The occupation of 11σ in KrF⁺ from energy bounds alone

KrF⁺ has a bond of 1.74 Å, with z pointing from Kr to F. Ĥ is the Coulomb Hamiltonian of 10 electrons (34 more are frozen) in 8 orbitals: 4π⁴ 10σ² 5π⁴ of Hartree–Fock (RHF) in cc-pVTZ, and the span of their 3 most occupied MP2 natural virtuals. Its rounded integrals define a finite-basis problem, not the continuum one. Energies are in mEh, with totals counted from E(RHF) = −2850.958 Eh. The Fock levels are 4π −1054 (84% on F), 10σ −1020 (53% on F), 5π −877 (84% on Kr), 11σ −195 (53% on Kr) and 6π 712. Percentages are uncertified weights of orbitals on atoms and, below, of vectors in excitations i → a of the RHF determinant (only the largest are listed).

ψ is the lowest of 326 ¹A₁ states (in C₂v), and A is the occupation of 11σ, the number of electrons in that orbital. Operators are projected on these states. Enclose ⟨A⟩ in ψ from the concavity of the lowest energy of Ĥ + λA, using a sharp floor under the second level and these trial states, found anew at each λ in fixed orbitals: configuration interaction truncated by excitation rank. Bounds are rounded outwards. Widths are taken from the printed bounds; other table entries, intermediate steps and diagnostics use unrounded values.

As exceptions, the worked example's bounds on ⟨A⟩, its δ, each λ* and ratios quoted in the text come from the printed numbers. The Ritz bound U is rounded up, and Temple's L down.

The RHF value is 0. A's spectrum lies between A₋ = 0 and A₊ = 2. With ψ as a trial state, the lowest ¹A₁ level of Ĥ + λA obeys E₀(λ) ≤ E₀(0) + λ⟨A⟩. So ⟨A⟩ is enclosed by a Ritz bound U ≥ E₀(0) and Temple's L = E − σ²/(β − E) ≤ E₀(±λ), where E and σ are a trial state's mean energy and spread. β is the second level (at λ = 0, 47% 4π 5π → 11σ²) rounded down, and is proved by an untimed Cholesky factorization after lifting the lowest state. λ is in mEh.

CISDT (127 functions) has U = −94.8. At λ = 1000, L = −66.71 − 85.813²/(1096 + 66.71) ≈ −73.1, so ⟨A⟩ ≥ (−73.1 + 94.8)/1000 ≈ 0.02. At λ = −100, L = −102.15 − 124.27²/(182 + 102.15) > −156.6, so ⟨A⟩ ≤ (−94.8 + 156.6)/100 ≈ 0.62.
λ | E | σ | β | L | ⟨A⟩
−500 | −601.2 | 214 | −604 | none | –
−200 | −113.0 | 136 | −18 | −307.2 | ≤ 1.07
−100 | −102.2 | 124 | 182 | −156.6 | ≤ 0.62
−50 | −98.2 | 120 | 282 | −136.2 | ≤ 0.83
−20 | −96.1 | 118 | 342 | −127.9 | ≤ 1.66
0 | −94.8 | 117 | 382 | −123.4 | –
200 | −85.1 | 106 | 699 | −99.5 | ≥ −0.03
500 | −75.9 | 96.1 | 952 | −85.0 | ≥ 0.01
1000 | −66.7 | 85.8 | 1096 | −73.1 | ≥ 0.02
2000 | −56.7 | 74.2 | 1109 | −61.5 | ≥ 0.01

Summed over excited states, the uncertified curvature −E₀″(0) is χ = 2×0.0673²/892 (64% 4π² → 11σ²) + 2×0.0528²/923 (40% 5π² → 11σ²) + 2×0.270²/1019 (61% 10σ² → 11σ²) + 2×0.147²/2182 (57% 4π 10σ → 11σ 6π) + … ≈ 0.000198. If the uncertainty δ = U − L(0) = 28.6 and χ stayed constant, ±λ would give a width of 2δ/λ + χλ, which is least, 0.21, at λ* = √(57.2/0.000198) ≈ 540. At the two best λ, though, E − L is 6.3 and 54. Of the actual 0.60, rounding aside, about 86% comes from the errors of L, 8.3% from curvature and the rest from the error of U. Upper bounds E cannot replace L: doing so at λ = ±20 would claim [0.0606, 0.0642], and miss the true 0.0675.

For each trial space, trying round λ in a range set by λ*, the excitation gap and A's spread, and with the width in units of 0.0675, the distance from RHF's 0 to the uncertified true 0.0675:
trial | dimension | ms each | δ | λ* | best λ tried | lower | upper | width
RHF | 1 | <0.1 | 620 | 2500 | 2000, −100 | A₋ | A₊ | 30
CISD | 43 | 0.3 | 41 | 640 | 1000, −100 | 0.01 | 0.83 | 12
CISDT | 127 | 0.7 | 29 | 540 | 1000, −100 | 0.02 | 0.62 | 8.9
CISDTQ | 249 | 3 | 1.4 | 120 | ±100 | 0.050 | 0.105 | 0.81
CISDTQ5 | 308 | 4 | 0.13 | 36 | ±50 | 0.060 | 0.077 | 0.25

From CISDT to CISDTQ5, δ shrinks 220-fold and the width 35-fold. The largest changes of occupation from RHF are 4π −0.021, 10σ −0.064, 5π −0.013, 11σ +0.067 and 6π +0.031 (uncertified).

Varying Kr–F, with new orbitals but λ kept near its best value above, CISDTQ5 gives:
Kr–F | RHF value | β − U | δ | λ | lower | upper
1.50 Å | 0 | 787 | 0.050 | ±50 | 0.0288 | 0.0338
1.74 Å | 0 | 480 | 0.13 | ±50 | 0.060 | 0.077
2.00 Å | 0 | 244 | 0.38 | 50, −20 | 0.130 | 0.183
2.30 Å | 0 | 110 | 1.1 | 50, −20 | 0.25 | 0.42
2.80 Å | 0 | 32 | 3.9 | 50, −20 | 0.5 | 1.9

So ⟨A⟩ rises at each step from 1.50 Å to 2.80 Å.